Second-order bounds on the Si–C spin correlation in HSiC⁻

HSiC⁻ is linear, in the order H–Si–C along z. It has Si–H = 1.52 Å and Si–C = 1.69 Å. Ĥ is the Coulomb Hamiltonian of 10 electrons (12 more are frozen) in 9 orbitals: 5σ² 6σ² 7σ² 2π⁴ of Hartree–Fock (RHF) in aug-cc-pVDZ, and the 4 virtual combinations closest to the STO-3G space. Its rounded integrals define a finite-basis problem, not the continuum one. Energies are in Eh, with totals counted from E(RHF) = −327.176 Eh. The Fock levels are 5σ −0.607 (59% on C), 6σ −0.412 (46% on H), 7σ −0.166 (74% on C), 2π −0.085 (55% on Si), 8σ 0.422 (43% on Si), 3π 0.449 (55% on C) and 9σ 0.991 (59% on Si). Percentages are uncertified weights of orbitals on atoms and, below, of vectors in excitations i → a of the RHF determinant (only the largest are listed).

ψ is the lowest of 1436 ¹A₁ states (in C₂v), and A is the Si–C spin correlation, the scalar product of the valence spins on the two atoms. Operators are projected on these states. Atomic orbitals are the valence STO-3G functions, projected on the active orbitals and Löwdin-orthogonalized. Enclose ⟨A⟩ in ψ with a width quadratic in the error of the trial states φ: the normalized Møller–Plesset wavefunctions through a given order. A sharp floor under the second level may be used. Bounds are rounded outwards. Widths are taken from the printed bounds; other table entries, intermediate steps and diagnostics use unrounded values.

As exceptions, shares of the width and ratios quoted in the text come from the printed numbers. The bound s on the sine of φ's angle to ψ is rounded up.

On the ¹A₁ states, verified factorizations give A₋ = −6 ≤ A ≤ A₊ = 0. The second ¹A₁ level (92% 2π → 3π), rounded down, is β = 0.145. A verified Cholesky factorization of Ĥ − β plus a rank-one term proves that only ψ lies below it (this step needs the whole matrix, and is not timed below). Let E and a be the means in φ, r = (Ĥ − E)φ, σ = ‖r‖ and f = (A − a)φ. By Temple and Eckart, the sine of φ's angle to ψ is at most s = σ/√(σ² + (β − E)²).

For x ⊥ φ, subtracting [Ĥ, |x⟩⟨φ| − |φ⟩⟨x|] from A leaves ⟨A⟩ unchanged since ψ is an eigenstate (the hypervirial theorem). In φ, the mean becomes a′ = a − 2⟨r, x⟩ and the spread ρ = ‖f − Kx‖, where K is Ĥ − E projected off φ. Splitting ψ along and across φ then puts ⟨A⟩ between a′ ∓ 2sρ + s²(A∓ − a′ ∓ 2σ‖x‖), and solving Kx ≈ f removes the term linear in s.

Order 6 has E = −0.1208 and σ = 0.01315, so s = 0.01315/√(0.01315² + 0.2658²) ≈ 0.0495. It has a = −1.4938, ‖f‖ = 1.266 and ⟨r, f⟩ = 0.00230. On f, K has mean 0.73197 and root mean square 0.85711, so the best multiple is x = (0.73197/0.85711²) f = 0.996 f, with ρ = 1.266×√(1 − (0.73197/0.85711)²) ≈ 0.659. With x minimizing ρ among m vectors f, Kf, …:
m | ms | ρ | ‖x‖ | a′ | 2sρ | lower | upper
0 | – | 1.27 | 0 | −1.4938 | 0.125 | −1.63 | −1.36
1 | 11 | 0.659 | 1.26 | −1.4984 | 0.0651 | −1.58 | −1.42
2 | 32 | 0.334 | 1.96 | −1.5011 | 0.0330 | −1.546 | −1.464
4 | 75 | 0.120 | 2.29 | −1.5028 | 0.0119 | −1.526 | −1.487
8 | 130 | 0.0152 | 2.37 | −1.5034 | 0.00150 | −1.517 | −1.498
16 | 200 | 0.000384 | 2.37 | −1.5035 | 3.79×10⁻⁵ | −1.515 | −1.499

At m = 16 the bounds are −1.5035 − 3.79×10⁻⁵ − 0.00244×(4.496 + 0.062) and −1.5035 + 3.79×10⁻⁵ + 0.00244×(1.504 + 0.062). The two terms in ρ are then 0.47% of the width, against 93% at m = 0. The last x is 57% 2π² → 3π², 11% 7σ 2π → 8σ 3π and 4.9% 5σ 2π → 8σ 3π, and its largest contributions to a′ − a are −0.0039 (2π² → 3π²), −0.00083 (7σ² → 8σ²) and −0.00083 (7σ 2π → 8σ 3π).

Diagonalization gives −1.5036, from which these errors are counted. Each row uses the first m within 15% of its best width, and the last column divides its width by 0.385, the distance from RHF's −1.119 to the uncertified true −1.504 (A₋ or A₊ marks a bound no better than that):
φ | dimension | σ | s | error of a | of the last a′ | width at m = 0 | m used | lower | upper | relative width
RHF | 1 | 0.386 | 0.937 | 0.38 | −0.12 | 6.0 | 0 | A₋ | A₊ | 16
order 1 | 78 | 0.191 | 0.614 | 0.19 | −0.0029 | 4.6 | 4 | −3.7 | −0.4 | 8.6
order 2 | 751 | 0.0818 | 0.299 | 0.10 | 0.0018 | 2.1 | 8 | −1.95 | −1.32 | 1.6
order 3 | 1380 | 0.0430 | 0.161 | 0.058 | 0.00090 | 0.97 | 8 | −1.63 | −1.45 | 0.47
order 4 | 1436 | 0.0262 | 0.0983 | 0.032 | 0.00037 | 0.56 | 8 | −1.551 | −1.484 | 0.17
order 6 | 1436 | 0.0131 | 0.0495 | 0.0098 | 4.5×10⁻⁵ | 0.27 | 16 | −1.515 | −1.499 | 0.042
order 8 | 1436 | 0.00774 | 0.0292 | 0.0028 | 3.0×10⁻⁶ | 0.16 | 16 | −1.5075 | −1.5022 | 0.014

For RHF the commutator gains less than 15%. From order 1 to order 8, s falls 21-fold, the plain width 29-fold and the corrected one 620-fold. The RHF value, −1.11861, is first excluded by order 2, and order 8 proves that correlation in this space lowers ⟨A⟩ by 0.3835 to 0.3889. ⟨A⟩ is negative, as order 1 is the first to prove.

Changing Si–C from 1.69 Å, with new orbitals, order 8 gives:
Si–C | RHF | range | s | m | ρ | a′ | lower | upper
1.50 Å | −1.13 | [−6, 0] | 0.024 | 16 | 0.00030 | −1.4740 | −1.4766 | −1.4730
2.00 Å | −1.08 | [−6, 0] | 0.062 | 16 | 0.00050 | −1.558 | −1.575 | −1.551
2.30 Å | −0.95 | [−6, 0] | 0.40 | 8 | 0.048 | −1.6 | −2.5 | −1.2
2.70 Å | −0.75 | [−6, 0] | 0.56 | 8 | 0.10 | −1.5 | −3.4 | −0.5

So ⟨A⟩ falls at each step up to 2.00 Å.